Temple's inequality for a linear rotor in an axial field

(a) A linear rotor has H = L² + V with V = −(1/4) cos θ + 2 cos³θ, in units of its rotational constant. E₀ is its lowest energy. Enclose E₀ from the mean and variance of H in simple states, with a proved bound on the next level.
(b) As in (a), with V = −cos θ + 2 cos³θ.
(c) As in (a), with V = −2 cos θ + 2 cos³θ.

Bounds are rounded outwards (lower ones down, upper ones up), and energy variances are rounded up. Gaps and percentages come from the rounded numbers as printed.

(a) The ground state has no node, so work among functions of θ alone. Here ∇²ψ = ψ″ + ψ′ cot θ, with weight sin θ. With c = cos θ ∈ [−1, 1], V = 2c³ − c/4.

Let E₁ be the next level in this sector. Without V, level n is n(n + 1). Since
  V + 7/4 = 2c³ − c/4 + 7/4 = (c + 1)[2(c − 1/2)² + 5/4] ≥ 0
min–max gives E₁ ≥ 2 − 7/4 = 1/4.

If E₁ ≥ ρ, then (H − E₀)(H − ρ) ≥ 0, so a state of mean energy η < ρ and variance σ² gives Temple's bounds η − σ²/(ρ − η) ≤ E₀ ≤ η. Take ρ = 1/4.

For ψ = 1 − c/3, Hψ = −2c⁴/3 + 2c³ + c²/12 − 11c/12. Averaging over the normalized measure, ⟨cⁿ⁺²⟩/⟨cⁿ⟩ = (n + 1)/(n + 3) and odd moments vanish, so ⟨c²⟩ = 1/3, ⟨c⁴⟩ = 1/5, ⟨c⁶⟩ = 1/7 and ⟨c⁸⟩ = 1/9. Then
  ‖ψ‖² = ⟨c²/9 − 2c/3 + 1⟩ = 1/27 + 1 = 28/27
  (ψ, Hψ) = ⟨2c⁵/9 − 4c⁴/3 + 71c³/36 + 7c²/18 − 11c/12⟩ = −4/15 + 7/54 = −37/270
  ‖Hψ‖² = ⟨4c⁸/9 − 8c⁷/3 + 35c⁶/9 + 14c⁵/9 − 527c⁴/144 − 11c³/72 + 121c²/144⟩ = 4/81 + 5/9 − 527/720 + 121/432 = 62/405
so η = (−37/270)/(28/27) = −37/280 and σ² = (62/405)/(28/27) − (37/280)² < 0.131. Thus E₀ ≥ −37/280 − 0.131/(1/4 + 37/280) > −0.48.

So −0.48 ≤ E₀ ≤ −0.13, a gap of 22% of the zero-point energy (1.60). Numerically (uncertified) E₀ ≈ −0.155. On the same scale the lower bound misses it by 20%, and the upper by 1.6%. With the numerical E₁ ≈ 2.003 for ρ, this state would give about −0.193 (uncertified).

(b) With c = cos θ ∈ [−1, 1], V = 2c³ − c.

Without V, level n is n(n + 1). Since
  V + 1 = 2c³ − c + 1 = (c + 1)[(c − 1)² + c²] ≥ 0
min–max gives E₁ ≥ 2 − 1 = 1.

Take ρ = 1.

For ψ = 1, Hψ = 2c³ − c. Averaging over the normalized measure, ⟨cⁿ⁺²⟩/⟨cⁿ⟩ = (n + 1)/(n + 3) and odd moments vanish, so ⟨c²⟩ = 1/3, ⟨c⁴⟩ = 1/5 and ⟨c⁶⟩ = 1/7. Then
  (ψ, Hψ) = ⟨2c³ − c⟩ = 0
  ‖Hψ‖² = ⟨4c⁶ − 4c⁴ + c²⟩ = 4/7 − 4/5 + 1/3 = 11/105
so η = 0 and σ² = 11/105. Thus E₀ ≥ −(11/105)/(1) = −11/105 > −0.105.

So −0.105 ≤ E₀ ≤ 0.000, a gap of 11% of the zero-point energy (0.986). Numerically (uncertified) E₀ ≈ −0.0144. On the same scale the lower bound misses it by 9.2%, and the upper by 1.5%. With the numerical E₁ ≈ 1.969 for ρ, this state would give about −0.0532 (uncertified).

(c) With c = cos θ ∈ [−1, 1], V = 2c³ − 2c.

Without V, level n is n(n + 1). Since
  V + 4/5 = 2c³ − 2c + 4/5 = (c − 3/5)²(2c + 11/5) + (1/5)(c − 1/5)² ≥ 0
min–max gives E₁ ≥ 2 − 4/5 = 6/5.

Take ρ = 6/5.

For ψ = 1 + c/2, Hψ = c⁴ + 2c³ − c² − c. Averaging over the normalized measure, ⟨cⁿ⁺²⟩/⟨cⁿ⟩ = (n + 1)/(n + 3) and odd moments vanish, so ⟨c²⟩ = 1/3, ⟨c⁴⟩ = 1/5, ⟨c⁶⟩ = 1/7 and ⟨c⁸⟩ = 1/9. Then
  ‖ψ‖² = ⟨c²/4 + c + 1⟩ = 1/12 + 1 = 13/12
  (ψ, Hψ) = ⟨c⁵/2 + 2c⁴ + 3c³/2 − 3c²/2 − c⟩ = 2/5 − 1/2 = −1/10
  ‖Hψ‖² = ⟨c⁸ + 4c⁷ + 2c⁶ − 6c⁵ − 3c⁴ + 2c³ + c²⟩ = 1/9 + 2/7 − 3/5 + 1/3 = 41/315
so η = (−1/10)/(13/12) = −6/65 and σ² = (41/315)/(13/12) − (6/65)² < 0.112. Thus E₀ ≥ −6/65 − 0.112/(6/5 + 6/65) = −349/1950 > −0.179.

So −0.179 ≤ E₀ ≤ −0.092, a gap of 13% of the zero-point energy (0.661). Numerically (uncertified) E₀ ≈ −0.1090. On the same scale the lower bound misses it by 11%, and the upper by 2.6%. With the numerical E₁ ≈ 2.092 for ρ, this state would give about −0.1436 (uncertified).